Mean inverse distances in the exact ground state of masses 5, 1 and ∞ and charges −3/4, −1 and 3

In the 3D continuum (ħ = 1), three particles with masses 5, 1 and ∞ and charges −3/4, −1 and 3 have
H = p₁²/10 + p₂²/2 + 3/(4r₁₂) − 9/(4r₁₃) − 3/r₂₃.
E is the bottom of the spectrum, with particle 3 fixed. Bound ⟨1/r₁₂⟩ and ⟨1/r₂₃⟩ in the ground state.

Final and intermediate bounds are rounded outwards (lower ones down, upper ones up), with their coefficients rounded in the safe direction. Percentages come from the printed numbers.

1. A trial state. Any state's mean energy bounds E from above. Put r₁₂ = x + y, r₁₃ = x + z, r₂₃ = y + z, with volume r₁₂r₁₃r₂₃ dx dy dz. For the weight exp(−αx − βy − γz), let Π = αβγ. In units of 1/Π³, the overlap (the integral of 1) is 2(α + β + γ)(αβ + αγ + βγ) − 4Π, and the integral of 1/r₁₂ is 2α²β² + (α + β + γ)Π. By parts, ψ = e^(−F) has ⟨p²⟩ = ⟨∇²F⟩/2. Take ψ = exp(−5r₁₃/2 − r₂₃/2).
ψ² has (α, β, γ) = (5, 1, 6), Π = 30 and overlap 2·12·41 − 4·30 = 864. 1/r₁₂ gives 2·5² + 360 = 410, 1/r₁₃ gives 2·30² + 360 = 2160 and 1/r₂₃ gives 2·6² + 360 = 432.
Then p₁² gives (5/2)·2160 = 5400 and p₂² gives (1/2)·432 = 216. The kinetic energy is 0.1·5400 + (1/2)·216 = 648 and the net attraction is −(3/4)·410 + (9/4)·2160 + 3·432 = 11697/2.
Multiplying the exponents by λ gives ⟨H⟩ ≤ 0.75λ² − 6.76909λ. At λ ≈ 4.513, E ≤ −6.76909²/(4·0.75) ≤ −15.273. That's below the threshold −405/32, so a ground state exists.

2. Bazley's bound. Without 3/(4r₁₂) the ground state is exp(−45r₁₃/4 − 3r₂₃), at −405/32 − 9/2 = −549/32, and the next level is 27/8 higher. The bare ground state has ⟨r₁₂⟩ = 3/(45/2) + 3/6 − (3·(45/4)² + 7·(45/4)·3 + 3·3²)/(2·(57/4)³) ≤ 0.5223, so by Cauchy–Schwarz 3/(4r₁₂) is at least (3/4)/0.5223 times its projector. That lifts this one state and leaves the next level where it is.
E ≥ −549/32 + min((3/4)/0.5223, 27/8) ≥ −15.721.

3. Varying the repulsion. The ground state is a trial state for H + s/r₁₂, so a lower bound L on that gives s⟨1/r₁₂⟩ ≥ L + 15.273.
s = −0.75: L = −549/32 ≥ −17.157, so ⟨1/r₁₂⟩ ≤ 2.52.
s = −0.375: L = −549/32 + min((3/8)/0.5223, 27/8) ≥ −16.439, so ⟨1/r₁₂⟩ ≤ 3.11.
s = 0.45: L = −549/32 + min(1.2/0.5223, 27/8) ≥ −14.859, so ⟨1/r₁₂⟩ ≥ 0.92.
s = 0.95: L = −549/32 + min(1.7/0.5223, 27/8) ≥ −13.902, so ⟨1/r₁₂⟩ ≥ 1.44.
s = 1.75: L = −549/32 + min(2.5/0.5223, 27/8) ≥ −13.782, so ⟨1/r₁₂⟩ ≥ 0.852.

4. Varying particle 2's attraction. The same works for H + s/r₂₃. For 1s exponents a and b, ⟨r₁₂⟩ = 3/(2a) + 3/(2b) − (3a² + 7ab + 3b²)/(2(a + b)³).
s = −2: the exponent becomes 5 and ⟨r₁₂⟩ ≤ 0.3345; L = −405/32 − 5²/2 + min((3/4)/0.3345, 9.375) ≥ −22.915, so ⟨1/r₂₃⟩ ≤ 3.83.
s = −0.9: the exponent becomes 3.9 and ⟨r₁₂⟩ ≤ 0.4127; L = −405/32 − 3.9²/2 + min((3/4)/0.4127, 5.70375) ≥ −18.444, so ⟨1/r₂₃⟩ ≤ 3.53.
s = 0.9: the exponent becomes 2.1 and ⟨r₁₂⟩ ≤ 0.7303; L = −405/32 − 2.1²/2 + min((3/4)/0.7303, 1.65375) ≥ −13.835, so ⟨1/r₂₃⟩ ≥ 1.59.

5. The virial theorem. The kinetic energy is T = −E ≥ 15.273, and dilating the bare bound −549/32 limits the attraction to 2√((549/32)T). The repulsion is the attraction less 2T, and that limit falls for T > 549/128, so ⟨1/r₁₂⟩ ≤ 2(√((549/32)·15.273) − 15.273)/(3/4) ≤ 2.44.

Result: 1.44 ≤ ⟨1/r₁₂⟩ ≤ 2.44 and 1.59 ≤ ⟨1/r₂₃⟩ ≤ 3.53. The trial state has 2.14 and 2.26, and the widths are 46.7% and 85.8% of those, against 2.9% for the energy. A large basis gives 2.20 and 2.37 (uncertified).

Second case. Three particles with masses 5, 1 and ∞ and charges −3/2, −1 and 3 have
H = p₁²/10 + p₂²/2 + 3/(2r₁₂) − 9/(2r₁₃) − 3/r₂₃.

1. A trial state. Take ψ = exp(−13r₁₃/2 − r₂₃/2).
ψ² has (α, β, γ) = (13, 1, 14), Π = 182 and overlap 2·28·209 − 4·182 = 10976. 1/r₁₂ gives 2·13² + 5096 = 5434, 1/r₁₃ gives 2·182² + 5096 = 71344 and 1/r₂₃ gives 2·14² + 5096 = 5488.
Then p₁² gives (13/2)·71344 = 463736 and p₂² gives (1/2)·5488 = 2744. The kinetic energy is 0.1·463736 + (1/2)·2744 = 47745.6 and the net attraction is −(3/2)·5434 + (9/2)·71344 + 3·5488 = 329361.
Multiplying the exponents by λ gives ⟨H⟩ ≤ 4.35λ² − 30.0073λ. At λ ≈ 3.449, E ≤ −30.0073²/(4·4.35) ≤ −51.749. That's below the threshold −405/8, so a ground state exists.

2. Bazley's bound. Without 3/(2r₁₂) the ground state is exp(−45r₁₃/2 − 3r₂₃), at −405/8 − 9/2 = −441/8, and the next level is 27/8 higher. The bare ground state has ⟨r₁₂⟩ = 3/45 + 3/6 − (3·(45/2)² + 7·(45/2)·3 + 3·3²)/(2·(51/2)³) ≤ 0.5059, so by Cauchy–Schwarz 3/(2r₁₂) is at least (3/2)/0.5059 times its projector.
E ≥ −441/8 + min((3/2)/0.5059, 27/8) ≥ −52.160.

3. Varying the repulsion. The ground state is a trial state for H + s/r₁₂, so a lower bound L on that gives s⟨1/r₁₂⟩ ≥ L + 51.749.
s = −1.5: L = −441/8 = −55.125, so ⟨1/r₁₂⟩ ≤ 2.26.
s = −0.75: L = −441/8 + min((3/4)/0.5059, 27/8) ≥ −53.643, so ⟨1/r₁₂⟩ ≤ 2.53.
s = 0.1: L = −441/8 + min(1.6/0.5059, 27/8) ≥ −51.963, so ⟨1/r₁₂⟩ ≥ −2.14.
s = 0.2: L = −441/8 + min(1.7/0.5059, 27/8) ≥ −51.765, so ⟨1/r₁₂⟩ ≥ −0.08.
s = 1: L = −441/8 + min(2.5/0.5059, 27/8) = −51.75, so ⟨1/r₁₂⟩ ≥ −0.001.

4. Varying particle 2's attraction. The same works for H + s/r₂₃.
s = −2: the exponent becomes 5 and ⟨r₁₂⟩ ≤ 0.3095; L = −405/8 − 5²/2 + min((3/2)/0.3095, 9.375) ≥ −58.279, so ⟨1/r₂₃⟩ ≤ 3.27.
s = −0.9: the exponent becomes 3.9 and ⟨r₁₂⟩ ≤ 0.3921; L = −405/8 − 3.9²/2 + min((3/2)/0.3921, 5.70375) ≥ −54.405, so ⟨1/r₂₃⟩ ≤ 2.96.
s = 0.9: the exponent becomes 2.1 and ⟨r₁₂⟩ ≤ 0.7184; L = −405/8 − 2.1²/2 + min((3/2)/0.7184, 1.65375) ≥ −51.177, so ⟨1/r₂₃⟩ ≥ 0.635.

5. The virial theorem. The kinetic energy is T = −E ≥ 51.749, and dilating the bare bound −441/8 limits the attraction to 2√((441/8)T). The repulsion is the attraction less 2T, and that limit falls for T > 441/32, so ⟨1/r₁₂⟩ ≤ 2(√((441/8)·51.749) − 51.749)/(3/2) ≤ 2.22.

Result: 0 ≤ ⟨1/r₁₂⟩ ≤ 2.22 and 0.635 ≤ ⟨1/r₂₃⟩ ≤ 2.96, where the 0 is the trivial bound from 1/r₁₂ > 0, as step 3 gives nothing positive. The trial state has 1.71 and 1.72, and the widths are 130% and 135% of those, against 0.79% for the energy. A large basis gives 1.52 and 1.54 (uncertified).